Rydberg blockade on a king's graph with vacancies (14 atoms), at detuning Δ = 2

14 atoms sit on a square grid of spacing 1 (dots are empty):
  1  .  2  3  4
  5  6  7  8  9
 10 11 12 13 14
A radius of 1.6 blockades 33 pairs. No such pair may be doubly excited. In units of half the Rabi frequency, H = −Σ σˣᵢ − Δk on the allowed configurations, where k counts excited atoms and Δ = 2. Bound the lowest energy E₀.

Bounds, including those on Hψ/ψ, ⟨k⟩ and the cliques' levels, are rounded outwards (lower ones down, upper ones up). Widths come from the printed bounds.

Keeping the blockade only inside the cliques {1}, {2,3,7,8}, {4}, {5,6,10,11}, {9,13,14}, {12} enlarges the space, which can only lower the energy. Each clique is then a superatom whose drive grows as √size, with lowest level −(2 + √(4 + 4×4))/2 > −3.237, −(2 + √(4 + 4×3))/2 = −3 and −(2 + √(4 + 4×1))/2 > −2.415, so E₀ ≥ −2×3.237 − 3 − 3×2.415 = −16.719.

Off-diagonal elements are ≤ 0, so E₀ ≥ min Hψ/ψ for any ψ > 0 (Barta). The N(k) configurations with k excitations leave at most F(k) atoms free to be excited. Take ψ = 1.21ᵏ. Then Hψ/ψ (last column) is lowest for an excited set that leaves the most free:
k | N | such a set | its free atoms | F | −k/1.21 − 2k − 1.21F ≥
0 | 1 | {} | {1…14} | 14 | −16.94
1 | 14 | {1} | {2,3,4,7…14} | 11 | −16.14
2 | 58 | {1,10} | {2,3,4,7,8,9,12,13,14} | 9 | −16.55
3 | 84 | {1,2,4} | {10…14} | 5 | −14.53
4 | 51 | {1,2,4,10} | {12,13,14} | 3 | −14.94
5 | 13 | {1,2,4,10,12} | {14} | 1 | −15.35
6 | 1 | {1,2,4,10,12,14} | {} | 0 | −16.96
So this ψ gives E₀ ≥ −16.96. From above, ψ = 3.5ᵏ weights the rows by N×12.25ᵏ, mostly k = 3 (1.9%), k = 4 (13.9%), k = 5 (43.3%) and k = 6 (40.8%). The unrounded weights give ⟨k⟩ ≥ 5.228, so E₀ ≤ −(2 + 2/3.5)⟨k⟩ ≤ −13.44.

Now let ψ be any function of k. Barta gives E₀ ≥ −15.33 if every ratio r(k) = ψ(k+1)/ψ(k) has F(k)r(k) ≤ 15.33 − 2k − k/r(k−1). Rounding each down:
  r(0) = 15.33/14 → 1.095
  r(1) = (15.33 − 2 − 1/1.095)/11 → 1.1287
  r(2) = (15.33 − 4 − 2/1.1287)/9 → 1.062
  r(3) = (15.33 − 6 − 3/1.062)/5 → 1.301
  r(4) = (15.33 − 8 − 4/1.301)/3 → 1.4184
  r(5) = (15.33 − 10 − 5/1.4184)/1 → 1.8049
and finally 15.33 − 12 − 6/1.8049 ≈ 0.0057 ≥ 0. This is a tridiagonal eigenproblem with squared off-diagonals (k+1)F(k) = 14, 22, 27, 20, 15, 6. Rayleigh's upper bound replaces F(k) by its mean (k+1)N(k+1)/N(k), giving 14, 2²×58/14 ≈ 16.6, 3²×84/58 ≈ 13.0, 4²×51/84 ≈ 9.71, 5²×13/51 ≈ 6.37, 6²×1/13 ≈ 2.77.

Or each excited atom brings its own factor:
atoms | neighbours | factor | true occupation ≈
1 | 1: {5,6} | 2.06 | 0.85
4 | 4: {3,8,9} | 2.04 | 0.84
10 | 10: {5,6,11} | 1.99 | 0.84
14 | 14: {8,9,13} | 1.99 | 0.84
2 | 2: {3,6,7,8} | 2.04 | 0.84
5 | 5: {1,6,10,11} | 0.33 | 0.003
3 | 3: {2,4,7,8,9} | 0.34 | 0.003
9 | 9: {3,4,8,13,14} | 0.33 | 0.003
11 | 11: {5,6,7,10,12} | 0.56 | 0.004
12 | 12: {6,7,8,11,13} | 1.99 | 0.83
13 | 13: {7,8,9,12,14} | 0.58 | 0.004
6 | 6: {1,2,5,7,10,11,12} | 0.23 | <0.0001
7 | 7: {2,3,6,8,11,12,13} | 0.33 | 0.003
8 | 8: {2,3,4,7,9,12,13,14} | 0.15 | <0.0001
Of the 222 configurations, none is worse than the first of these three:
  {5,7,9} excited, none free: −6 − 3/0.33 ≥ −15.091
  {4,5,7,14} excited, none free: −8 − 1/2.04 − 2/0.33 − 1/1.99 ≥ −15.054
  {2,5,9,12} excited, none free: −8 − 1/2.04 − 2/0.33 − 1/1.99 ≥ −15.054
So E₀ ≥ −15.091, against −16.96 with one factor.

Barta's and Rayleigh's bounds, each optimized separately, with parameters counted after symmetry and widths relative to the 2.537 that driving provably gains below −12:
  ψ(k), from the two tridiagonal eigenvalues (6 parameters): [−15.3289, −13.5019], 72%
  a factor per excited atom (14 parameters): [−14.9733, −14.5343], 17%
  × a function of k (19 parameters): [−14.6621, −14.5353], 5.0%
  × a factor per free atom (29 parameters, 0.1 s): [−14.5493, −14.5369], 0.49%
  × pair factors at distance 2 in the blockade graph (56 parameters, 0.3 s): [−14.5407, −14.5370], 0.15%
  eigenvector (all 222 configurations): [−14.5371, −14.5370]

Elsewhere ψ(k) gives [−3.04, −2.75] at Δ = −4, [−8.39, −6.52] at Δ = 0 and [−120.31, −120.13] at Δ = 20. For large Δ the ends approach −6Δ − 6/Δ and −6Δ − 2.77/Δ.